A particle in a polyiamond of 31 triangles

·· ·· ▲A ▼B ▲C ▼D ▲E ·· ·· ··
▼F ▲G ▼H ▲I ▼J ▲K ▼L ▲M ·· ··
·· ·· ▲N ▼O ▲P ▼Q ▲R ▼S ▲T ▼U
▼V ▲W ▼X ▲Y ▼Z ▲a ▼b ▲c ·· ··
·· ·· ·· ▼d ·· ▼e ·· ·· ·· ··

These equilateral triangles of side 1 are joined along their common edges. Bound the lowest eigenvalue λ₁ of the continuum −∇² with hard walls. Which corners limit the accuracy?

Bounds are rounded outwards (lower ones down, upper ones up), and the tabulated levels μ are rounded down. Gaps come from the printed bounds.

The area is 31√3/4, so Faber–Krahn gives λ₁ ≥ 1.353. Along the three lattice directions, chord lengths ℓ are at most (4, 4, 4) in I, J, K, O, P, Q and Z; (4, 4, 3) in C, L, R, a and b; (4, 3, 3) in D, E, M and S. Each chord costs at least π²/ℓ², |∇ψ|² is 2/3 of the three squared derivatives' sum, and no triangle, listed or not, has a smaller Σ1/ℓ² than the first, so λ₁ ≥ (2π²/3)(1/16 + 1/16 + 1/16) ≥ 1.233.

Crouzeix–Raviart functions are linear on each triangle and match only at edge midpoints. Their lowest level μ obeys μu = 16u − 4s, where s sums u over the other edges of an edge's two triangles. By Collatz–Wielandt, the largest s/u for any positive u on the 36 inner edges bounds μ from below:

edge | u | s | s/u ≤
AB | 15 | 25 + 27 = 52 | 3.467
AH | 25 | 15 + 23 + 50 = 88 | 3.520
BC | 27 | 15 + 27 + 54 = 96 | 3.556
CD | 27 | 27 + 54 + 16 = 97 | 3.593
CJ | 54 | 27 + 27 + 67 + 73 = 194 | 3.593
DE | 16 | 27 + 31 = 58 | 3.625
EL | 31 | 16 + 61 + 35 = 112 | 3.613
FG | 7 | 23 | 3.286
GH | 23 | 25 + 7 + 50 = 82 | 3.566
HI | 50 | 25 + 23 + 67 + 66 = 181 | 3.620
IJ | 67 | 54 + 50 + 66 + 73 = 243 | 3.627
IO | 66 | 50 + 67 + 47 + 75 = 239 | 3.622
JK | 73 | 54 + 67 + 61 + 82 = 264 | 3.617
KL | 61 | 31 + 73 + 82 + 35 = 221 | 3.623
KQ | 82 | 73 + 61 + 85 + 77 = 296 | 3.610
LM | 35 | 31 + 61 + 32 = 124 | 3.543
MS | 32 | 35 + 54 + 26 = 115 | 3.594
NO | 47 | 66 + 28 + 75 = 169 | 3.596
NX | 28 | 47 + 19 + 34 = 100 | 3.572
OP | 75 | 66 + 47 + 85 + 74 = 272 | 3.627
PQ | 85 | 82 + 75 + 74 + 77 = 308 | 3.624
PZ | 74 | 75 + 85 + 52 + 56 = 268 | 3.622
QR | 77 | 82 + 85 + 54 + 58 = 279 | 3.624
RS | 54 | 32 + 77 + 58 + 26 = 193 | 3.575
Rb | 58 | 77 + 54 + 48 + 30 = 209 | 3.604
ST | 26 | 32 + 54 + 8 = 94 | 3.616
TU | 8 | 26 | 3.250
VW | 6 | 19 | 3.167
WX | 19 | 28 + 6 + 34 = 68 | 3.579
XY | 34 | 28 + 19 + 52 + 24 = 123 | 3.618
YZ | 52 | 74 + 34 + 24 + 56 = 188 | 3.616
Yd | 24 | 34 + 52 = 86 | 3.584
Za | 56 | 74 + 52 + 48 + 29 = 203 | 3.625
ab | 48 | 58 + 56 + 29 + 30 = 173 | 3.605
ae | 29 | 56 + 48 = 104 | 3.587
bc | 30 | 58 + 48 = 106 | 3.534

So μ ≥ 16 − 4×243/67 = 100/67, from IJ. Liu's bound 1/λ₁ ≤ 1/μ + (0.1893h)² allows for what such functions miss on triangles of side h. With h = 1 it gives λ₁ ≥ 1.416. From above, take a continuous piecewise linear ψ with these values on the lattice with h = 1/2, where dots lie on the wall:

             ·   ·   ·   ·   ·
           ·   4   7   7   5   ·
 ·   ·   ·   5  10  14  13   8   ·
   ·   1   3   9  16  19  16   9   ·
     ·   ·   ·  13  20  20  15   7   ·   ·   ·
           ·   9  17  20  17  10   3   1   ·
 ·   ·   ·   5  11  15  15  10   ·   ·   ·
   ·   0   2   6   8   9   8   3   ·
     ·   ·   ·   3   ·   3   ·   ·   ·
               ·   ·   ·   ·
                 ·       ·

With Σψ² = 5122 and Σψψ′ = 13510 over neighbouring pairs, λ₁ ≤ 32(15366 − 13510)/(15366 + 13510) ≤ 2.057. On finer meshes, the same two methods give:

h | edges | μ | lower | upper | gap/upper | time
1/2 | 165 | 1.748 | 1.721 | 2.047 | 16% | 30 ms
1/4 | 702 | 1.824 | 1.816 | 1.938 | 6.3% | 40 ms
1/8 | 2892 | 1.854 | 1.852 | 1.900 | 2.5% | 80 ms
1/16 | 11736 | 1.8666 | 1.866 | 1.886 | 1.1% | 0.8 s (also bounding λ₂ to λ₅)

The finest mesh also proves λ₂ ≥ ρ = 4.08. For a normalized trial state u of energy Λ < ρ and a field σ with div σ = −Λu, let η² = ∫|σ − ∇u|². Lehmann–Goerisch gives 1/λ₁ ≤ 1/Λ + ρη²/(Λ²(ρ − Λ)).

degree | triangles | η² | lower | upper Λ | gap/upper | time
2 | 124 | 0.035 | 1.836 | 1.9003 | 3.4% | 30 ms
4 | 124 | 0.0091 | 1.864 | 1.8812 | 0.91% | 40 ms
2 | 284, graded | 0.00475 | 1.8709 | 1.8797 | 0.47% | 20 ms
4 | 444, graded | 4.3×10⁻⁵ | 1.875499 | 1.875579 | 0.0043% | 90 ms

At a corner of angle θ, ψ grows as r to the power 180°/θ. With degree 4 and no grading, the small triangles that touch singular corners hold these shares of η²:

corner shared by | angle | exponent | share
GHINO | 300° | 3/5 | 41.3%
RSTbc | 300° | 3/5 | 28.4%
YZade | 300° | 3/5 | 24.1%
abce | 240° | 3/4 | 2.3%
WXYd | 240° | 3/4 | 1.2%
MSTU | 240° | 3/4 | 1.1%
AFGH | 240° | 3/4 | 0.7%
NVWX | 240° | 3/4 | 0.6%
the other five together | – | – | <0.1%

The rest of the mesh holds 0.3%.